An expectation value from energy bounds for a quadratic potential with a 1/r⁴ core in four dimensions

(a) A particle in four dimensions has H = −∇² + V with V = r² + 2/r⁴ (ħ²/2m = 1). E₀ is its lowest energy. Enclose ⟨r⟩₀, the average in the eigenstate of energy E₀.
(b) As in (a), with V = r² + 4/r⁴.
(c) As in (a), with V = r² + 9/r⁴.

Bounds are rounded outwards (lower ones down, upper ones up). Gaps and percentages come from the rounded numbers as printed.

(a) The ground state has no node, so work among radial states. Here ∇²ψ = ψ″ + 3ψ′/r, with weight r³.

If H + λO ≥ e, then E₀ + λ⟨O⟩₀ ≥ e. With an upper bound on E₀, each sign of λ bounds ⟨O⟩₀ from one side. Here O = r. Take ψ = φ = r^(17/4) e^(−15r/4), so that ψ′/φ = 17/(4r) − 15/4. Averaging over the normalized φ², ⟨rⁿ⁺¹⟩/⟨rⁿ⟩ = (2n + 25)/15, so ⟨1/r⁴⟩ = 16875/52003, ⟨1/r²⟩ = 75/161, ⟨1/r⟩ = 15/23 and ⟨r²⟩ = 3. Then
  kinetic = ⟨225/16 − 255/(8r) + 289/(16r²)⟩ = 225/16 − 3825/184 + 21675/2576 = 2175/1288
  potential = ⟨r² + 2/r⁴⟩ = 3 + 33750/52003 = 189759/52003
and E₀ ≤ 2175/1288 + 189759/52003 < 5.338. That decimal is used below.

For real W(r), integrating ‖ψ′ + Wψ‖² by parts gives H = A†A + U, with A = d/dr + W and U = V + div W − W², where div W = W′ + 3W/r (it is enough to treat ψ that vanish near r = 0). As A†A ≥ 0, H ≥ inf U, and a number lies under U if the difference can be written with no negative term.

With λ = 1, V becomes r² + r + 2/r⁴. For W = r − 6/(5r²),
  div W = 4 − 6/(5r³) and W² = r² − 12/(5r) + 36/(25r⁴)
  U = r + 4 + 12/(5r) − 6/(5r³) + 14/(25r⁴)
  r⁴(U − 27/4) = r⁵ − 11r⁴/4 + 12r³/5 − 6r/5 + 14/25 = (r − 1)²[(r − 1)²(r + 11/20) + 7r²/10] + 1/100 ≥ 0
so H + O ≥ 27/4 = 6.75. Hence ⟨O⟩₀ ≥ (27/4 − 5.338) = 353/250 = 1.412.

With λ = −1, V becomes r² − r + 2/r⁴. For W = 4r/5 − 49/(40r²),
  div W = 16/5 − 49/(40r³) and W² = 16r²/25 − 49/(25r) + 2401/(1600r⁴)
  U = 9r²/25 − r + 16/5 + 49/(25r) − 49/(40r³) + 799/(1600r⁴)
  r⁴(U − 139/40) = 9r⁶/25 − r⁵ − 11r⁴/40 + 49r³/25 − 49r/40 + 799/1600 = (r − 1/2)²[(r − 11/6)²(9r²/25 + 17r/25 + 259/1200) + (1/16)(r − 91/30)² + 13/1026] + (121/2280)(r − 79/44)² ≥ 0
so H − O ≥ 139/40 = 3.475. Hence ⟨O⟩₀ ≤ (139/40 − 5.338)/(−1) = 1863/1000 = 1.863.

So 1.412 ≤ ⟨r⟩₀ ≤ 1.863, a gap of 97% of the observable's standard deviation (0.463). Numerically (uncertified) ⟨r⟩₀ ≈ 1.6681. On the same scale the lower bound misses it by 55%, and the upper by 42%.

(b) Take ψ = φ = r⁵ e^(−4r), so that ψ′/φ = 5/r − 4. Averaging over the normalized φ², ⟨rⁿ⁺¹⟩/⟨rⁿ⟩ = (n + 14)/8, so ⟨1/r⁴⟩ = 512/2145, ⟨1/r²⟩ = 16/39, ⟨1/r⟩ = 8/13 and ⟨r²⟩ = 105/32. Then
  kinetic = ⟨16 − 40/r + 25/r²⟩ = 16 − 320/13 + 400/39 = 64/39
  potential = ⟨r² + 4/r⁴⟩ = 105/32 + 2048/2145 = 290761/68640
and E₀ ≤ 64/39 + 290761/68640 < 5.878. That decimal is used below.

With λ = 1, V becomes r² + r + 4/r⁴. For W = r − 7/(4r²),
  div W = 4 − 7/(4r³) and W² = r² − 7/(2r) + 49/(16r⁴)
  U = r + 4 + 7/(2r) − 7/(4r³) + 15/(16r⁴)
  r⁴(U − 607/81) = r⁵ − 283r⁴/81 + 7r³/2 − 7r/4 + 15/16 = (r − 3/2)²[(r − 2/3)²(r + 68/81) + 431r/972 + 127/2916] + r/48 ≥ 0
so H + O ≥ 607/81 > 7.493. Hence ⟨O⟩₀ ≥ (607/81 − 5.878) = 65441/40500 > 1.615.

With λ = −1, V becomes r² − r + 4/r⁴. For W = 4r/5 − 9/(5r²),
  div W = 16/5 − 9/(5r³) and W² = 16r²/25 − 72/(25r) + 81/(25r⁴)
  U = 9r²/25 − r + 16/5 + 72/(25r) − 9/(5r³) + 19/(25r⁴)
  r⁴(U − 97/25) = 9r⁶/25 − r⁵ − 17r⁴/25 + 72r³/25 − 9r/5 + 19/25 = (r − 1/2)²[r(r − 2)²(9r/25 + 4/5) + (7/20)(r − 157/70)² + 2909/21000] + (1/12)(r − 37/20)² ≥ 0
so H − O ≥ 97/25 = 3.88. Hence ⟨O⟩₀ ≤ (97/25 − 5.878)/(−1) = 999/500 = 1.998.

So 1.615 ≤ ⟨r⟩₀ ≤ 1.998, a gap of 83% of the observable's standard deviation (0.461). Numerically (uncertified) ⟨r⟩₀ ≈ 1.7788. On the same scale the lower bound misses it by 36%, and the upper by 48%.

(c) Take ψ = φ = r^(13/2) e^(−13r/3), so that ψ′/φ = 13/(2r) − 13/3. Averaging over the normalized φ², ⟨rⁿ⁺¹⟩/⟨rⁿ⟩ = 3(n + 17)/26, so ⟨1/r⁴⟩ = 2197/17010, ⟨1/r²⟩ = 169/540, ⟨1/r⟩ = 13/24 and ⟨r²⟩ = 1377/338. Then
  kinetic = ⟨169/9 − 169/(3r) + 169/(4r²)⟩ = 169/9 − 2197/72 + 28561/2160 = 3211/2160
  potential = ⟨r² + 9/r⁴⟩ = 1377/338 + 2197/1890 = 836279/159705
and E₀ ≤ 3211/2160 + 836279/159705 < 6.723. That decimal is used below.

With λ = 1, V becomes r² + r + 9/r⁴. For W = r − 141/(50r²),
  div W = 4 − 141/(50r³) and W² = r² − 141/(25r) + 19881/(2500r⁴)
  U = r + 4 + 141/(25r) − 141/(50r³) + 2619/(2500r⁴)
  r⁴(U − 341/40) = r⁵ − 181r⁴/40 + 141r³/25 − 141r/50 + 2619/2500 = (r − 3/5)²[(r − 2)²(r + 337/500) + (1/1000)(r − 7)²] + 6r/625 + 297/5000 ≥ 0
so H + O ≥ 341/40 = 8.525. Hence ⟨O⟩₀ ≥ (341/40 − 6.723) = 901/500 = 1.802.

With λ = −1, V becomes r² − r + 9/r⁴. For W = 19r/25 − 14/(5r²),
  div W = 76/25 − 14/(5r³) and W² = 361r²/625 − 532/(125r) + 196/(25r⁴)
  U = 264r²/625 − r + 76/25 + 532/(125r) − 14/(5r³) + 29/(25r⁴)
  r⁴(U − 73/16) = 264r⁶/625 − r⁵ − 609r⁴/400 + 532r³/125 − 14r/5 + 29/25 = (r − 2)²[(r − 1/2)²(264r²/625 + 139r/125 + 2451/5000) + (1/16)(r − 21/25)² + 9/8800] + (2601/6875)(r − 58/51)² ≥ 0
so H − O ≥ 73/16 > 4.562. Hence ⟨O⟩₀ ≤ (73/16 − 6.723)/(−1) = 4321/2000 < 2.161.

So 1.802 ≤ ⟨r⟩₀ ≤ 2.161, a gap of 78% of the observable's standard deviation (0.459). Numerically (uncertified) ⟨r⟩₀ ≈ 1.9376. On the same scale the lower bound misses it by 30%, and the upper by 49%.